Quantum free energy of a curved valley at T = 1/3

With ħ and Boltzmann's constant 1, H = (p_x² + p_y²)/2 + V on the whole plane, and V = (1/2)x² + y² + (1/8)(x² − 2y)². Bound F = −T ln Z, where Z = tr e^(−H/T).

Bounds are rounded outwards (lower ones down, upper ones up), and the gaps between them come from the printed numbers, unless stated otherwise.

Expanded, V = (1/8)x⁴ − (1/2)x²y + (1/2)x² + (3/2)y².

Take a Gaussian state centred at (0, 1/10) with covariances [2/5, 0; 0, 3/10] in position and [2/3, 0; 0, 6/7] in momentum. By Wick, ⟨x⁴⟩ = 12/25, ⟨x²y⟩ = 1/25, ⟨x²⟩ = 2/5 and ⟨y²⟩ = 31/100, so ⟨H⟩ = 16/21 + 3/50 − 1/50 + 1/5 + 93/200 = 6161/4200. The covariances' product has eigenvalues (n + ½)² = 9/35, 4/15, and those Bose occupations give the entropy S = Σ[(n + 1)ln(n + 1) − n ln n] ≈ 0.1262. Any state has ⟨H⟩ − TS ≥ F (Gibbs–Bogoliubov), so F ≤ 1.4249.

Oscillator states |n,m⟩ of frequencies 6/5 and 17/10 about (0, 1/10) have ⟨H⟩ ≈ 0.130208n² + 1.10521n + 1.73235m + 1.43378, whose lowest values are 1.434, 2.669, 3.166, 4.165, 4.402, 4.898. By Peierls's inequality their Boltzmann factors sum to at most Z, so all those with n, m ≤ 17 together give F ≤ 1.4238.

From below, V = (7/12)x² + y² − (1/6)y − 1/72 + P with P = (1/8)(x² − 2y − 1/3)² ≥ 0. Dropping P lowers every level, and leaves a harmonic well with floor −1/48 at (0, 1/12) and ω² = 7/6, 2. The floor plus Σ T ln(2 sinh(ω/2T)), about −0.020833 + 0.526750 + 0.702282, gives F ≥ 1.2081.

Golden–Thompson, tr e^(A+B) ≤ tr e^A e^B, puts F above its classical value: Z ≤ (T/2π) ∫e^(−V/T). The first factor is 0.05305, and interval arithmetic puts the integral at most 1.1366, so F ≥ 0.9361.

Jensen's inequality for paths about their centroid (Feynman–Hibbs) smears V with variance 1/(12T) = 1/4 into (1/8)x⁴ − (1/2)x²y + (11/16)x² + (3/2)y² − (1/8)y + 67/128. The same formula then bounds Z from below, with an integral of at least 0.21114, so F ≤ 1.4973.

Another split, picked for its gap in a larger basis, is V = x² + y² − y − 1/2 + P with P = (1/8)(x² − 2y − 2)². Now keep P, and let Π project on the harmonic well's states of few quanta. The levels of ΠHΠ bound F from above. Replacing P by the smaller PΠ(ΠPΠ)⁻¹ΠP (Bazley–Fox) bounds it from below, and changes only finitely many harmonic levels, so the rest sum exactly. Gaps are relative to the estimated mean energy above V's minimum, Δ ≈ 1.47.
quanta | states | F ≥ | F ≤ | gap/Δ | time
1 | 3 | 1.402 | 1.443 | 2.8% | <0.01 s
2 | 6 | 1.4125 | 1.4191 | 0.45% | <0.01 s
4 | 15 | 1.41358 | 1.41427 | 0.047% | <0.01 s
6 | 28 | 1.413661 | 1.413714 | 0.0036% | <0.01 s
8 | 45 | 1.4136689 | 1.4136723 | 0.00023% | <0.01 s
12 | 91 | 1.4136693 | 1.4136695 | 1.4×10⁻⁵% | 0.02 s
With 15 states the first levels lie in [1.4249, 1.4254], [2.619, 2.628], [3.123, 3.130], [3.99, 4.04], [4.28, 4.32], [4.82, 4.85]. With the first split, 45 states would leave an unrounded gap of 0.0012% of Δ.

These are the bounds on F over a range of temperatures, with each simple method's parameters chosen anew.
T | harmonic: F ≥ | classical: F ≥ | 91 states | Gaussian: F ≤ | Peierls: F ≤ | Hibbs: F ≤
2/3 | 0.996 | 0.976 | [1.254, 1.255] | 1.277 | 1.277 | 1.269
1/3 | 1.208 | 0.936 | [1.413, 1.414] | 1.425 | 1.424 | 1.498
1/6 | 1.226 | 0.694 | [1.424, 1.425] | 1.435 | 1.433 | 1.818
1/12 | 1.226 | 0.461 | [1.424, 1.425] | 1.435 | 1.433 | 2.829